Building the Kantorovich potential of five electrons on 9 sites of a Lieb lattice

A finite lattice model has five electrons, at most one per site. The sites are A (1,0), B (0,1), C (1,1), D (2,1), E (3,1), F (1,2), G (3,2), H (3,3), J (4,3):

    A
  B C D E
    F   G
        H J

The Coulomb pair energy 36/r is rounded to w = 36, 25, 18, 16, 13, 12, 11, 10, 8, 8 at squared distances r² = 1, 2, 4, 5, 8, 9, 10, 13, 18, 20. The mean occupations are ρ = A 0.8, B 0.8, C 0.6, D 0.4, E 0.6, F 0.2, G 0.6, H 0.4, J 0.6. A plan is a mixture of configurations (lists of occupied sites) with these means, and V is the least mean repulsion of any plan. No quantum state with these occupations has less.

The pair energies are
   B  C  D  E  F  G  H  J
A 25 36 25 16 18 13 10  8
B    36 18 12 25 11 10  8
C       36 18 36 16 13 10
D          36 25 25 16 13
E             16 36 18 16
F                18 16 11
G                   36 25
H                      36

Given any potential u on the sites, call a configuration's repulsion minus its sum of u its net energy. If c is the lowest of the 126 net energies, averaging gives V ≥ c + Σ u_i ρ_i. Start from the Hartree potential Σ_{j≠i} w_ij ρ_j, rounded: u = A 81, B 76, C 111, D 112, E 89, F 99, G 93, H 87, J 65. The lowest is ADEFH, with c = 196 − 81 − 112 − 89 − 99 − 87 = −272, so V ≥ −272 + 439.8 = 167.8.

If every lowest configuration has at most k electrons in a set S, but ρ(S) > k, raising u on S by δ gains δ(ρ(S) − k), until a fuller configuration ties. Each step scans many sets for an S with a large gain. It lists the configurations that are lowest, then one that ties with them soonest and its present net energy.
1. S = ABCDEG has ρ = 3.8 but gets 3 from ADEFH. BCDEH has 4 there, at 213 − 76 − 111 − 112 − 89 − 87 = −262, so δ = 10. Now u = (91, 86, 121, 122, 99, 99, 103, 87, 65), c = −302, V ≥ 175.8.
2. S = ABCEJ has ρ = 3.4 but gets at most 3 from ADEFH, BCDEH, BCDGH. ABCEH has 4 there, at 194 − 91 − 86 − 121 − 99 − 87 = −290, so δ = 12. Now u = (103, 98, 133, 122, 111, 99, 103, 87, 77), c = −338, V ≥ 180.6.
3. S = ADG has ρ = 1.8 but gets 1 from ABCEH, ACEFJ, BCDEH, BCDEJ. ABDEH has 2 there, at 186 − 103 − 98 − 122 − 111 − 87 = −335, so δ = 3. Now u = (106, 98, 133, 125, 111, 99, 106, 87, 77), c = −341, V ≥ 183.
4. S = BEFG has ρ = 2.2 but gets 2 from ABCEH, ABDEH, ABDGJ, ACEFJ, BCDEH, BCDEJ, BCDGJ. BCEGJ has 3 there, at 188 − 98 − 133 − 111 − 106 − 77 = −337, so δ = 4. Now u = (106, 102, 133, 125, 115, 103, 110, 87, 77), c = −349, V ≥ 183.8.
5. S = FGH has ρ = 1.2 but gets at most 1 from ABCEH, ABDEH, ABDGJ, ACEFJ, BCDEH, BCDEJ, BCDGJ, BCEGJ. ABEFH has 2 there, at 166 − 106 − 102 − 115 − 103 − 87 = −347, so δ = 2. Now u = (106, 102, 133, 125, 115, 105, 112, 89, 77), c = −351, V ≥ 184.2.

The lowest configurations can now be mixed into ρ, and such a plan attains the bound:
probability | configuration | repulsion | sum of u
0.4 | ABDGJ | 25 + 25 + 13 + 8 + 18 + 11 + 8 + 25 + 13 + 25 = 171 | 522
0.2 | ABCEH | 25 + 36 + 16 + 10 + 36 + 12 + 10 + 18 + 13 + 18 = 194 | 545
0.2 | ACEFH | 36 + 16 + 18 + 10 + 18 + 36 + 13 + 16 + 18 + 16 = 197 | 548
0.2 | BCEGJ | 36 + 12 + 11 + 8 + 18 + 16 + 10 + 36 + 16 + 25 = 188 | 539
Hence V = 0.4·171 + 0.2·194 + 0.2·197 + 0.2·188 = 184.2, which is 36.28 below the mean field, Σ_{i<j} w_ij ρ_i ρ_j = 220.48. Relative to that 36.28, the gap was 45% initially, 23% after step 1, 3.3% after step 3 and 1.1% after step 4.

Since c doesn't depend on ρ, the same u is a tangent bound for every other density:
charge moved | tangent bound | exact | an optimal plan
0.2 from D to A | 184.2 − 0.2·19 = 180.4 | 182.6 | 0.2 ABCEH + 0.2 ABCGJ + 0.2 ABDGJ + 0.2 ABEFH + 0.2 ACEGJ
0.2 from F to A | 184.2 + 0.2·1 = 184.4 | 184.8 | 0.4 ABCEH + 0.4 ABDGJ + 0.2 ACEGJ
0.2 from J to B | 184.2 + 0.2·25 = 189.2 | 189.4 | 0.4 ABCEH + 0.2 ABDGJ + 0.2 ABEFG + 0.2 BCDGJ
0.4 from C to J | 184.2 − 0.4·56 = 161.8 | 170.8 | 0.4 ABDGJ + 0.2 ABEGJ + 0.2 AEFHJ + 0.2 BCEHJ